Handy–Bessis bounds for the potential 2/r⁴ − 2r + 0.5r² (three dimensions, ℓ = 0)

A particle in three dimensions has H = ½p² + V(r), with V = 2/r⁴ − 2r + 0.5r² and ħ = m = 1. Its angular momentum is ℓ = 0. Bound the lowest level of this sector, E₀.

Bounds, including derived ones, are rounded outwards (lower ones down, upper ones up). Widths and widening factors come from the printed numbers.

The reduced radial function u obeys −0.5u″ + Uu = Eu, with U = V, and vanishes at the origin faster than any power. The lowest state has no node, so μₜ = ∫rᵗu dr are the moments of a positive measure. For a test function h, (H − E)h = R with
  R = −0.5h″ + (0.5r² − 2r + 2r⁻⁴ − E)h.
At E = E₀, ∫Ru dr = 0. Taking h = rᵗ for any integer t gives
  0.5μₜ₊₂ − 2μₜ₊₁ − Eμₜ − 0.5t(t − 1)μₜ₋₂ + 2μₜ₋₄ = 0
With μ₀ = 1, in terms of E, μ₁, μ₋₁, μ₂, μ₋₂ and μ₃,
  μ₋₄ = 0.5E + μ₁ − 0.25μ₂
  μ₋₅ = 1 − 0.25μ₁ + 0.25Eμ₁ + 0.5Eμ₋₁ + 0.5μ₂ − 0.125μ₃
  μ₋₃ = 0.5Eμ₁ + μ₂ − 0.25μ₃
  μ₋₆ = −0.25 + 0.75E + 1.5μ₁ + μ₋₁ − 0.375μ₂ + 0.5Eμ₋₂

Their Hankel matrix must be positive, also when weighted by r. Where that fails, some h has R > 0, which the integral above forbids at E₀. At E = −1.5,
  h = r³ − 11r² + 42r − 66 + 53r⁻¹ − 20r⁻² + 3r⁻³
  h″ = 6r − 22 + 106r⁻³ − 120r⁻⁴ + 36r⁻⁵
  R = 0.5r⁵ − 7.5r⁴ + 44.5r³ − 133.5r² + 218.5r − 204 + 123r⁻¹ − 58r⁻² + 35.5r⁻³ − 72r⁻⁴ + 88r⁻⁵ − 40r⁻⁶ + 6r⁻⁷
R is positive for r > 0, with minimum 0.035 at r ≈ 2.24. As h > 0 too, the local energy E + R/h exceeds E, and E₀ > −1.5 (Barta).
At E = −0.8,
  h = r⁴ − 19r³ + 136r² − 454r + 747 − 670r⁻¹ + 340r⁻² − 90r⁻³ + 10r⁻⁴
  h″ = 12r² − 114r + 272 − 1340r⁻³ + 2040r⁻⁴ − 1080r⁻⁵ + 200r⁻⁶
  R = 0.5r⁶ − 11.5r⁵ + 106.8r⁴ − 514.2r³ + 1384.3r² − 2135.2r + 1973.6 − 1299r⁻¹ + 729r⁻² − 330r⁻³ + 482r⁻⁴ − 800r⁻⁵ + 580r⁻⁶ − 180r⁻⁷ + 20r⁻⁸
R is positive for r > 0, with minimum 0.10 at r ≈ 3.58. Here h changes sign at r ≈ 1.07 and 4.06. Kept only where h < 0, so that hR < 0, the test function is a trial state of energy below E, so E₀ < −0.8.
The table has the best bounds found as more moments are used, each with an exactly checked h. Diagonalization guides the search for E. The interval's width is relative to the first excitation energy in this sector, E₁ − E₀ ≈ 1.34.

moments | matrix size | E₀ | width | seconds
r⁻⁴ to r² | 4 | ≥ −1.90 | — | 0.02
r⁻⁵ to r³ | 5 | ≥ −1.90 | — | 0.02
r⁻⁶ to r⁴ | 6 | ≥ −1.75 | — | 0.03
r⁻⁷ to r⁵ | 7 | [−1.42, 4.28] | 4.3 | 0.06
r⁻⁸ to r⁶ | 8 | [−1.42, −0.95] | 0.35 | 0.05
r⁻⁹ to r⁷ | 9 | [−1.37, −1.15] | 0.16 | 0.05
r⁻¹¹ to r⁹ | 11 | [−1.264, −1.216] | 0.036 | 0.08
r⁻¹³ to r¹¹ | 13 | [−1.2437, −1.235] | 0.0065 | 0.1
r⁻¹⁵ to r¹³ | 15 | [−1.2427, −1.24084] | 0.0014 | 0.2
r⁻¹⁷ to r¹⁵ | 17 | [−1.24133, −1.24098] | 2.6×10⁻⁴ | 0.3
r⁻²¹ to r¹⁹ | 21 | [−1.241214, −1.2412046] | 7.0×10⁻⁶ | 0.6

With moments from r⁻¹¹ to r⁹: leaving out the matrix weighted by r widens the interval to [−1.266, −1.14], by a factor of 2.6.

Let E* be the lowest level for ℓ = 1. With test functions h,
  R = −0.5h″ + (0.5r² − 2r + r⁻² + 2r⁻⁴ − E)h
  0.5μₜ₊₂ − 2μₜ₊₁ − Eμₜ − 0.5(t + 1)(t − 2)μₜ₋₂ + 2μₜ₋₄ = 0
  μ₋₄ = 0.5E + μ₁ − 0.25μ₂ − 0.5μ₋₂
  μ₋₅ = 1 − 0.25μ₁ + 0.5Eμ₋₁
  μ₋₃ = 0.5Eμ₁ − 0.5μ₋₁ + μ₂ − 0.25μ₃
At E = −1.3,
  h = r³ − 12r² + 48.7r − 79.4 + 65r⁻¹ − 25r⁻² + 4r⁻³
  h″ = 6r − 24 + 130r⁻³ − 150r⁻⁴ + 48r⁻⁵
  R = 0.5r⁵ − 8r⁴ + 49.65r³ − 152.7r² + 252.61r − 245.72 + 187.2r⁻¹ − 143.9r⁻² + 102.6r⁻³ − 108.8r⁻⁴ + 110r⁻⁵ − 50r⁻⁶ + 8r⁻⁷
R is positive for r > 0, with minimum 0.028 at r ≈ 2.32. Also h > 0, so E* > −1.3.
Moments from r⁻²¹ to r¹⁹ put E* in [−1.032611, −1.0325996], and E* − E₀ in [0.2085936, 0.2086144].